Weighted clusters for the spin-1/2 J–Q model on the frustrated bilayer square lattice, J = (0.3, 1, 0.8), Q = 5

Spins 1/2 sit on the infinite frustrated bilayer square lattice. Its 2D cell has two sites (A1, A2), and A1(1,0) is A1 shifted by (1,0) cells. Each cell's nine bonds form three symmetry classes:
class 1, J₁ = 0.3: A1–A1(1,0), A1–A1(0,1), A2–A2(1,0), A2–A2(0,1) (in a layer, making separate nets)
class 2, J₂ = 1: A1–A2 (rungs, making dimers)
class 3, J₃ = 0.8: A1–A2(1,0), A1–A2(−1,0), A1–A2(0,1), A1–A2(0,−1) (diagonals between the layers, making separate nets)
H = Σ J Sᵢ·Sⱼ − Q Σ R counts each bond once, with Q = 5 and ħ = 1. Each cell has a term R on the rings A1–A1(0,1)–A1(1,1)–A1(1,0) and A2–A2(0,1)–A2(1,1)–A2(1,0). On a ring 1–2–3–4, R = Π₁₂Π₃₄ + Π₁₄Π₂₃, with the singlet projector Πᵢⱼ = 1/4 − Sᵢ·Sⱼ. Bound the ground-state energy per site, e.

Bounds are rounded outwards (lower ones down, upper ones up). Unless stated otherwise, gaps and percentages come from the printed numbers.

Let c₁, c₂, c₃ be the means of ⟨S·S⟩ over each class and r that of ⟨R⟩ over the rings. Then e = 0.6 c₁ + 0.5 c₂ + 1.6 c₃ − 5r. One bond has S·S = −3/4, 1/4 at total spin 0, 1, with levels −0.225, 0.075 in class 1; −0.75, 0.25 in class 2; −0.6, 0.2 in class 3. R lies between 0 and 3/2. Term by term, e ≥ −2 × 0.225 − (1/2) × 0.75 − 2 × 0.6 − 7.5 = −9.5250.

Any state bounds e from above. These repeat a unit along the given cell vectors, perhaps with commuting or disjoint gates on top, so that interval arithmetic can evaluate them on the infinite lattice.
optimized unit | repeated by | e ≤
four unentangled spins | (1,1) (1,−1) | −2.925 + 10⁻⁶
one 16-site cluster | (2,2) (2,−2) | −4.0132
one 16-site cluster joined by four 4-site gates | (2,2) (2,−2) | −4.1810

For Anderson's cluster bound, spread one cell's total couplings, 1.2 for c₁, 1 for c₂, 3.2 for c₃ and −10 for r, over the matching terms in a cluster, to make an operator W. Averaged over its symmetry copies, ⟨W⟩ = 2e in the ground state, so e ≥ λ/2 for its lowest eigenvalue λ. The weights can be tuned, and other terms added with weights that cancel over equivalent places, since neither changes that average. These are six of 47 clusters tried with tuned weights, each the best trade-off of bound and simplicity in its size range, except II, picked as a weaker contrast:
I, a square with three of its 20 neighbours: A1, A1(1,0), A1(1,1), A2(0,1), A1(0,1), A1(−1,1), A1(0,2)
II, a class-1 square with four of its 20 neighbours: A1, A1(1,0), A1(1,1), A1(0,1), A2, A2(1,0), A2(0,1), A2(1,1)
III, a class-1 square with five of its 20 neighbours: A1, A1(1,0), A1(1,1), A1(0,1), A2(0,1), A2, A2(1,1), A1(−1,1), A1(0,2)
IV, a class-1 square with seven of its 20 neighbours: A1, A1(1,0), A1(1,1), A1(0,1), A2(0,1), A2, A2(1,1), A1(−1,0), A1(1,2), A1(−1,1), A1(0,2)
V, A1 with eight of its nine neighbours and four further sites: A1, A1(1,0), A1(−1,0), A1(0,1), A1(0,−1), A2(1,0), A2(−1,0), A2(0,1), A2(0,−1), A1(1,1), A1(1,−1), A1(−1,1), A1(−1,−1)
VI, A1 with its nine neighbours and four further sites: A1, A2, A1(1,0), A1(−1,0), A1(0,1), A1(0,−1), A2(1,0), A2(−1,0), A2(0,1), A2(0,−1), A1(1,1), A1(1,−1), A1(−1,1), A1(−1,−1)

The table has certified lower bounds on e, with the number of free weights in brackets. The gap is from a row's best bound to the best trial state's energy, relative to 3.5560, that state's depth below the infinite-temperature energy −0.625.
cluster | sites | bonds by class | equal weights | tuned weights | added pair terms | added four-site terms | gap | seconds
I | 7 | 6+1+4 | −8.1043 | −5.6325 (3) | −5.4606 (6) | −5.4189 (21) | 35% | <0.1
II | 8 | 8+4+8 | −7.8140 | none free | none free | none free | 102% | 0.1
III | 9 | 8+3+8 | −7.8795 | −5.3389 (7) | −5.1832 (13) | −5.0553 (93) | 25% | 0.9
IV | 11 | 12+3+10 | −6.1237 | −4.9354 (11) | −4.8384 (22) | not run | 18% | 0.6
V | 13 | 12+4+12 | −5.4582 | −4.8393 (2) | −4.7739 (6) | −4.7566 (42) | 16% | 5
VI | 14 | 16+5+16 | −5.4386 | −4.8299 (5) | −4.7676 (10) | not run | 16% | 2
On V, tuned weights close 48% of the gap from −5.4582, added pair terms 5.1% and added four-site terms 1.4%. The 7 sites of I beat the 8 of II by 2.3951.

Number the sites of VI from 1 to 14. Each row's terms share its weight evenly.
for | terms | equal weight | mean in a ground state of that W | tuned weight
c₁ | 1–3, 1–4, 1–5, 1–6 | 0.3 | −0.325 | 14.06
c₁ | 2–7, 2–8, 2–9, 2–10 | 0.3 | −0.369 | 0.05
c₁ | 3–11, 3–12, 4–13, 4–14, 5–11, 5–13, 6–12, 6–14 | 0.6 | −0.406 | −12.91
c₂ | 1–2 | 0.2 | 0.063 | −0.42
c₂ | 3–7, 4–8, 5–9, 6–10 | 0.8 | 0.112 | 1.42
c₃ | 1–7, 1–8, 1–9, 1–10 | 0.8 | −0.061 | 3.49
c₃ | 2–3, 2–4, 2–5, 2–6 | 0.8 | −0.106 | −0.28
c₃ | 7–11, 7–12, 8–13, 8–14, 9–11, 9–13, 10–12, 10–14 | 1.6 | −0.201 | −0.01
r | 1–5–11–3, 4–13–5–1, 6–1–3–12, 14–4–1–6 | −10 | 1.007 | −10
Equal weights let c₃ be −0.201 on 7–11 but −0.061 on the equivalent 1–7. Tuning gives these two terms the weights −0.0013 and 0.87, and both means become −0.092 in a mixture of the tuned W's lowest states. For total Sᶻ = 0, 1, 2, 3, 4, W's lowest levels are −9.6613, −9.6613, −9.6593, −9.6593, −9.6124, and no other sector goes below the least of them. With these rounded weights, interval Cholesky factorization proves W ≥ −9.6613, so e ≥ −4.8307. The table's −4.8299 comes from a separate certificate, with the weights tuned to seven decimals.

That optimum still tells apart operators that the lattice makes equivalent. Added terms equalize the sets (a), (b) and (c) in turn.
set | added terms | mean just before its turn | weight
(a) | S·S on 1–11, 1–12, 1–13, 1–14 | 0.160 | −3.82
(a) | S·S on 3–5, 3–6, 4–5, 4–6 | 0.203 | 3.67
(a) | S·S on 7–9, 7–10, 8–9, 8–10 | 0.224 | 0.15
(b) | S·S on 3–4, 5–6 | 0.155 | 0.63
(b) | S·S on 7–8, 9–10 | 0.171 | 0.16
(b) | S·S on 11–12, 11–13, 12–14, 13–14 | 0.120 | −0.79
(c) | S·S on 2–11, 2–12, 2–13, 2–14 | 0.107 | −0.27
(c) | S·S on 3–9, 3–10, 4–9, 4–10, 5–7, 5–8, 6–7, 6–8 | 0.144 | 0.27
The nine earlier weights are now 15.89, 0.39, −15.08, 0.16, 0.84, 3.95, −0.26, −0.49, −10. With this rounding, W ≥ −9.5359, so e ≥ −4.7680, a gain of 0.0627. With unrounded weights, the three steps bring 91%, 6% and 3% of the gain. The table's −4.7676 comes from a separate certificate, with the weights tuned to seven decimals.

The best lower bound is the table's entry for V with added four-site terms, whose certificate isn't printed. So −4.7566 ≤ e ≤ −4.1810, which is 1.2560 to 1.8316 below the unentangled state's −2.925. Diagonalizing 20 sites with periods (3,−1) (1,3) gives an uncertified −4.4658.
uncertified mean | optimum of cluster V | best trial state | difference × coefficient in e
c₁ | −0.3339 | −0.3201 | 0.0083
c₂ | 0.0808 | 0.1193 | 0.0193
c₃ | −0.0976 | −0.1190 | −0.0342
r | 0.8881 | 0.7717 | 0.5820
The last column adds up to 0.5754, which differs from cluster V's gap of 0.5756 owing to rounding.

Retuning cluster V, without added terms, at other values of Q gives these bounds, beside its uncertified means:
Q | e ≥ | c₁ | c₂ | c₃ | r
2 | −2.1494 | −0.35 | 0.18 | −0.17 | 0.88
3 | −3.0379 | −0.35 | 0.16 | −0.14 | 0.89
4 | −3.9363 | −0.35 | 0.14 | −0.12 | 0.90
6 | −5.7449 | −0.34 | 0.13 | −0.10 | 0.91
7 | −6.6520 | −0.34 | 0.12 | −0.10 | 0.91
9 | −8.4692 | −0.34 | 0.12 | −0.09 | 0.91
Used as a trial state at another Q, the original ground state has energy e + (−r)(Q − 5), which can't be below that row's bound. Since e ≤ −4.1810, Q = 9 gives r ≤ (−8.4692 + 4.1810)/(−4) ≤ 1.073 and Q = 2 gives r ≥ (−2.1494 + 4.1810)/3 ≥ 0.677.